Relaxation rate of a kinetically constrained three-state chain

In equilibrium the sites of an infinite chain independently hold 0, 1 or 2, with probabilities 1/2, 1/4 and 1/4. Site i is redrawn at rate 1 in the surroundings 0·0, 0·1, 1·1, 2·1 (the dot is site i), and is frozen otherwise. Bound the generator's gap Δ.

All bounds are rounded outwards (lower ones down, upper ones up). The percentage after “at least” comes from the printed bounds, and is rounded down.

Minus the generator is H = Σhᵢ, where hᵢ = g(1 − average over site i), and the rate g depends on the context, which is written with a dot for that site. A site with 1 on its right is always mobile, so that string can spread to free any site, and only constants are invariant.

On 2 free sites (in parentheses) between fixed ones, the slowest blocks of H are
0(00,01,02,10,11,20,21)0: [[4,−1,−1,−1,0,−1,0], [−2,5,−1,0,−1,0,−1], [−2,−1,3,0,0,0,0], [−2,0,0,3,0,−1,0], [0,−2,0,0,3,0,−1], [−2,0,0,−1,0,3,0], [0,−2,0,0,−1,0,3]]/4, characteristic polynomial x(x − 1)²(8x² − 16x + 7)(2x² − 4x + 1), eigenvalues 0, (2 − √2)/2, (4 − √2)/4, 1 (×2), (4 + √2)/4, …
1(00,01,02,10,11,12,20,21,22)1 (and 1 more with this spectrum): [[2,−1,−1,0,0,0,0,0,0], [−2,5,−1,0,−1,0,0,−1,0], [−2,−1,3,0,0,0,0,0,0], [0,0,0,2,−1,−1,0,0,0], [0,−2,0,−2,6,−1,0,−1,0], [0,0,0,−2,−1,3,0,0,0], [0,0,0,0,0,0,2,−1,−1], [0,−2,0,0,−1,0,−2,6,−1], [0,0,0,0,0,0,−2,−1,3]]/4, characteristic polynomial x(x − 1)⁴(4x² − 8x + 1)², eigenvalues 0, (2 − √3)/2 (×2), 1 (×4), (2 + √3)/2 (×2)

Upper bounds. A test function Σₓe^(ikx)uₓ gives Δ ≤ f/S, its Dirichlet form over its variance, per site. Below, [w] is 1 where the string w occurs and 0 elsewhere. For u = [120] at k = π/2, f sums probability × rate × |change|² over one direction of each move that contributes: 12(1→0)1 1/256 × 1/2 × 1; 12(2→0)1 1/256 × 1/2 × 1. S is the Fourier sum of the covariances at all distances. The best few distinct bounds from each length of string, with k the best multiple of π/2 or π/3 for each u:
u | mean | covariance at distance 0, 1, … | k | S | f | Δ ≤
[0] | 1/2 | 1/4 | 0 | 1/4 | 1/8 | 1/2
[12] | 1/16 | 15/256, −1/256 | π | 17/256 | 3/256 | 3/17
[22] | 1/16 | 15/256, 3/256 | 0 | 21/256 | 3/256 | 1/7
[022] | 1/32 | 31/1024, −1/1024, −1/1024 | π/2 | 33/1024 | 3/512 | 2/11
[120] | 1/32 | 31/1024, −1/1024, −1/1024 | π/2 | 33/1024 | 1/256 | 4/33
Optimizing u on 1, 2, 3, 4, 5 sites (2, 6, 18, 54, 162 parameters, 0.1 s) gives Δ ≤ 1/2, 0.105, 0.0333, 0.0215, 0.0174 at k = 0.

Lower bounds. Let εₘ be the least nonzero level of m consecutive terms with the worst fixed boundary. Terms more than 1 apart commute, so their products are ≥ 0, and ‖h‖ ≤ 1. Squaring the block and adding its translates, as Knabe did, then gives Δ ≥ (mεₘ − 1)/(m − 1), which no length below makes positive. More flexibly, a semidefinite program makes Σᵢⱼhᵢhⱼ/(m − |i − j|) − γΣhᵢ/m + Y⊗1 − 1⊗Y ≥ 0 on the block, where Y acts on the excited states of m − 1 terms, within each class of strings that they connect. Over all translates Y cancels and only distant products are missing, so H² ≥ γH and Δ ≥ γ.
m | largest matrix | εₘ ≥ | that boundary | unknowns in Y | γ | seconds
2 | 9 | 0.1339 | 1…1 | 12 | fails (≈ −0.67) | 0.03
3 | 27 | 0.0302 | 1…0 | 161 | fails (≈ −0.074) | 0.1
4 | 81 | 0.0237 | 1…0 | 1736 | fails (≈ −0.0083) | 3
5 | 243 | 0.0184 | 1…0 | – | not run | 0.1

So Δ ≤ 0.0174, and none of these lower bounds is positive. The level ε₅ exceeds Δ by at least 5.7%.